A metal ion with 2 nuclei, in a field

An electron spin 1/2 has H = 300 Sᶻ + Σ A S·I (model values, MHz) with 1 × ¹⁹F (I = 1/2, A = −6) and 1 × ⁵¹V (I = 7/2, A = −20). Bound the lowest energy E at M = Sᶻ + Σ Iᶻ = −3/2, −1/2 and 3/2.

Bounds are rounded outwards (lower ones down, upper ones up), and the pieces' minima and the coefficients in Hψ/ψ are rounded down. Gains and percentages come from the printed bounds.

A star of bonds has no sign problem, so by Perron–Frobenius each group's total spin K is maximal in the lowest state, K = (1/2, 7/2). Give each a piece A S·K + βSᶻ − μm, with m = Sᶻ + Kᶻ. These sum to H − μM if Σβ = 300 + μ, and then E ≥ μM + the sum of their minima. Their lower Breit–Rabi levels are −A/4 − μm − ½√(A²(K+½)² + 2Aβm + β²), or AK/2 ± β/2 − μm in the stretched states m = ±(K+½). With μ = 0, β = (300, 0) gives E ≥ −151.500 − 35.000 = −186.5 at every M.

Barta's bound is E ≥ min Hψ/ψ for any ψ > 0, with the off-diagonal elements made negative. View a group as 2K qubits with n up, and take ψ = Π zⁿ. To the diagonal energy, flip-flops add −Σ|A|z(2K − n)/2 with the electron up, and −Σ|A|n/(2z) with it down.

M = −3/2. The basis state Sᶻ = −1/2, Kᶻ = (1/2, −3/2) gives E ≤ −(300 − 6×1/2 + 20×3/2)/2 = −163.5. With μ = 8.8 the minima are:
  A = −6, β = 26, at m = 0: 1.5 − ½√(6² + 26²) ≥ −11.842
  A = −20, β = 282.8, at m = −2: 5 + 17.6 − ½√(80² + 22624 + 282.8²) ≥ −142.476
So E ≥ −11.842 − 142.476 − 13.2 = −167.518. With z = (16.59, 5.679), Hψ/ψ is at least:
  electron up, Σn = 2: −260.8 + 46.77n₁ + 46.79n₂, least at (1, 1): −167.24
  electron down, Σn = 3: −186.5 + 2.819n₁ + 8.239n₂, least at (1, 2): −167.203
So E ≥ −167.24 by Barta. Diagonalizing 4 states certifies [−167.0705, −167.0704], with ⟨Kᶻ⟩ ≈ (0.50, −1.51).

M = −1/2. The basis state Sᶻ = −1/2, Kᶻ = (1/2, −1/2) gives E ≤ −(300 − 6×1/2 + 20×1/2)/2 = −153.5. With μ = 9 the minima are:
  A = −6, β = 24, at m = 0: 1.5 − ½√(6² + 24²) ≥ −10.870
  A = −20, β = 285, at m = −1: 5 + 9 − ½√(80² + 11400 + 285²) ≥ −143.342
So E ≥ −10.870 − 143.342 − 4.5 = −158.712. With z = (19.12, 6.437), Hψ/ψ is at least:
  electron up, Σn = 3: −321.45 + 54.36n₁ + 54.37n₂, least at (1, 2): −158.35
  electron down, Σn = 4: −186.5 + 2.843n₁ + 8.446n₂, least at (1, 3): −158.319
So E ≥ −158.35 by Barta. Diagonalizing 4 states certifies [−158.2131, −158.2130], with ⟨Kᶻ⟩ ≈ (0.50, −0.51).

M = 3/2. The basis state Sᶻ = −1/2, Kᶻ = (1/2, 3/2) gives E ≤ −(300 − 6×1/2 − 20×3/2)/2 = −133.5. With μ = 10.7 the minima are:
  A = −6, β = 21, at m = 0: 1.5 − ½√(6² + 21²) ≥ −9.421
  A = −20, β = 289.7, at m = 1: 5 − 10.7 − ½√(80² − 11588 + 289.7²) ≥ −146.002
So E ≥ −9.421 − 146.002 + 16.05 = −139.373. With z = (29, 9.41), Hψ/ψ is at least:
  electron up, Σn = 5: −559.2 + 84n₁ + 84.1n₂, least at (1, 4): −138.8
  electron down, Σn = 6: −186.5 + 2.896n₁ + 8.937n₂, least at (1, 5): −138.919
So E ≥ −138.919 by Barta. Diagonalizing 4 states certifies [−138.8628, −138.8627], with ⟨Kᶻ⟩ ≈ (0.50, 1.48).

Each bound's distance from the upper end of E's enclosure, relative to that end's gain below the basis state. The last two bounds optimize a log ψ that is quadratic in the n's:
M | gain | pieces | Barta | quadratic, lower | quadratic, upper
−3/2 | 3.5704 | 13% | 4.8% | −167.0705 (<0.01%) | −167.0704 (<0.01%)
−1/2 | 4.713 | 11% | 2.9% | −158.2131 (<0.01%) | −158.2130 (<0.01%)
3/2 | 5.3627 | 9.5% | 1.0% | −138.8628 (<0.01%) | −138.8627 (<0.01%)